Local energies for atoms coupled to cavities on a star with five arms

The bonds ⟨ij⟩ are 1–2, 1–3, 1–4, 1–5, 1–6. N bosonic excitations hop by −Σ t(bᵢ†bⱼ + bⱼ†bᵢ). On sites 2, 3, 4, 5 and 6 a two-level atom holds at most one, at energy δ, and elsewhere a cavity holds any number, at energy 0. Enclose the lowest eigenvalue E₀ for
  (a) N = 6; t = 2; δ = 1
  (b) N = 6; t = 1; δ = −2
  (c) N = 6; t = 1; δ = −6

Bounds are rounded outwards (lower ones down, upper ones up). Percentages come from the rounded numbers as printed.

(a) Use the symmetric wavefunction ψ of the N positions, labelled by the sites' occupations. A hop from a site with n bosons then carries a factor n. No off-diagonal element is positive, so by Perron–Frobenius some ground state is nonnegative and has every symmetry. Up to the site permutations (2 3 4 5 6) and (2 3), the amplitudes (with their weights) are ψ₁ on 600000 (1), ψ₂ on 510000 (30), ψ₃ on 411000 (300), ψ₄ on 311100 (1200), ψ₅ on 211110 (1800), ψ₆ on 111111 (720). The weight w counts the configurations that share an amplitude, times N!/Π nᵢ!. H is symmetric for the squared norm Σ wψ², and ⟨H⟩ = Σ wψ(Hψ)/Σ wψ². On the amplitudes, H acts as
  (Hψ)₁ = −60ψ₂
  (Hψ)₂ = −2ψ₁ + ψ₂ − 40ψ₃
  (Hψ)₃ = −4ψ₂ + 2ψ₃ − 24ψ₄
  (Hψ)₄ = −6ψ₃ + 3ψ₄ − 12ψ₅
  (Hψ)₅ = −8ψ₄ + 4ψ₅ − 4ψ₆
  (Hψ)₆ = −10ψ₅ + 5ψ₆
The row sums are −60, −41, −26, −15, −8, −5, so E₀ ≥ −60 (Gershgorin).

For any positive ψ, the lowest level is a weighted average of the entry-by-entry ratios Hψ/ψ, as the overlap of ψ with that nonnegative ground state shows. So the least ratio is a lower bound (Barta), while ⟨H⟩ is an upper bound. ψ = (4, 2, 1, 1, 1, 1) gives Hψ = (−120, −46, −30, −15, −8, −5), with ratios −30, −23, −30, −15, −8, −5. The least gives E₀ ≥ −30, and ⟨H⟩ = (−480 − 2760 − 9000 − 18000 − 14400 − 3600)/(16 + 120 + 300 + 1200 + 1800 + 720) ≤ −11.6073.

ψ = (15, 5, 2, 1, 1, 1) gives Hψ = (−300, −105, −40, −21, −8, −5), with ratios −20, −21, −20, −21, −8, −5. The least gives E₀ ≥ −21, and ⟨H⟩ = (−4500 − 15750 − 24000 − 25200 − 14400 − 3600)/(225 + 750 + 1200 + 1200 + 1800 + 720) = −5830/393 ≤ −14.8346.

ψ = (90, 29, 10, 4, 2, 1) gives Hψ = (−1740, −551, −192, −72, −28, −15), with ratios of about −19.33, −19, −19.2, −18, −14, −15. The least gives E₀ ≥ −58/3 ≥ −19.3334, and ⟨H⟩ = (−156600 − 479370 − 576000 − 345600 − 100800 − 10800)/(8100 + 25230 + 30000 + 19200 + 7200 + 720) ≤ −18.4540.

Hence −19.3334 ≤ E₀ ≤ −18.4540, a gap of 4.8% of the trial energy's depth below the best unsymmetrized configuration (at 0). Numerically (uncertified) E₀ ≈ −18.6124, so the lower bound has 82% of the slack.

(b) Now
  (Hψ)₁ = −30ψ₂
  (Hψ)₂ = −ψ₁ − 2ψ₂ − 20ψ₃
  (Hψ)₃ = −2ψ₂ − 4ψ₃ − 12ψ₄
  (Hψ)₄ = −3ψ₃ − 6ψ₄ − 6ψ₅
  (Hψ)₅ = −4ψ₄ − 8ψ₅ − 2ψ₆
  (Hψ)₆ = −5ψ₅ − 10ψ₆
The row sums are −30, −23, −18, −15, −14, −15, so E₀ ≥ −30.

ψ = (5, 3, 2, 1, 1, 1) gives Hψ = (−90, −51, −26, −18, −14, −15), with ratios −18, −17, −13, −18, −14, −15. The least gives E₀ ≥ −18, and ⟨H⟩ = (−450 − 4590 − 15600 − 21600 − 25200 − 10800)/(25 + 270 + 1200 + 1200 + 1800 + 720) ≤ −15.0028.

ψ = (19, 10, 6, 4, 3, 3) gives Hψ = (−300, −159, −92, −60, −46, −45), with ratios of about −15.79, −15.9, −15.33, −15, −15.33, −15. The least gives E₀ ≥ −159/10 = −15.9, and ⟨H⟩ = (−5700 − 47700 − 165600 − 288000 − 248400 − 97200)/(361 + 3000 + 10800 + 19200 + 16200 + 6480) ≤ −15.2138.

ψ = (49, 25, 14, 9, 7, 7) gives Hψ = (−750, −379, −214, −138, −106, −105), with ratios of about −15.31, −15.16, −15.29, −15.33, −15.14, −15. The least gives E₀ ≥ −46/3 ≥ −15.3334, and ⟨H⟩ = (−36750 − 284250 − 898800 − 1490400 − 1335600 − 529200)/(2401 + 18750 + 58800 + 97200 + 88200 + 35280) ≤ −15.2179.

Hence −15.3334 ≤ E₀ ≤ −15.2179, a gap of 2.2% of the trial energy's depth below the best unsymmetrized configuration (at −10). Numerically E₀ ≈ −15.2206, so the lower bound has 98% of the slack.

(c) Now
  (Hψ)₁ = −30ψ₂
  (Hψ)₂ = −ψ₁ − 6ψ₂ − 20ψ₃
  (Hψ)₃ = −2ψ₂ − 12ψ₃ − 12ψ₄
  (Hψ)₄ = −3ψ₃ − 18ψ₄ − 6ψ₅
  (Hψ)₅ = −4ψ₄ − 24ψ₅ − 2ψ₆
  (Hψ)₆ = −5ψ₅ − 30ψ₆
The row sums are −30, −27, −26, −27, −30, −35, so E₀ ≥ −35.

ψ = (1, 1, 1, 1, 1, 2) gives Hψ = (−30, −27, −26, −27, −32, −65), with ratios −30, −27, −26, −27, −32, −32.5. The least gives E₀ ≥ −65/2 = −32.5, and ⟨H⟩ = (−30 − 810 − 7800 − 32400 − 57600 − 93600)/(1 + 30 + 300 + 1200 + 1800 + 2880) ≤ −30.9515.

ψ = (3, 3, 3, 4, 7, 19) gives Hψ = (−90, −81, −90, −123, −222, −605), with ratios of about −30, −27, −30, −30.75, −31.71, −31.84. The least gives E₀ ≥ −605/19 ≥ −31.8422, and ⟨H⟩ = (−270 − 7290 − 81000 − 590400 − 2797200 − 8276400)/(9 + 270 + 2700 + 19200 + 88200 + 259920) ≤ −31.7380.

ψ = (8, 8, 9, 13, 25, 71) gives Hψ = (−240, −236, −280, −411, −794, −2255), with ratios of about −30, −29.5, −31.11, −31.62, −31.76, −31.76. The least gives E₀ ≥ −2255/71 ≥ −31.7606, and ⟨H⟩ = (−1920 − 56640 − 756000 − 6411600 − 35730000 − 115275600)/(64 + 1920 + 24300 + 202800 + 1125000 + 3629520) ≤ −31.7504.

Hence −31.7606 ≤ E₀ ≤ −31.7504, a gap of 0.58% of the trial energy's depth below the best unsymmetrized configuration (at −30). Numerically E₀ ≈ −31.7509, so the lower bound has 95% of the slack.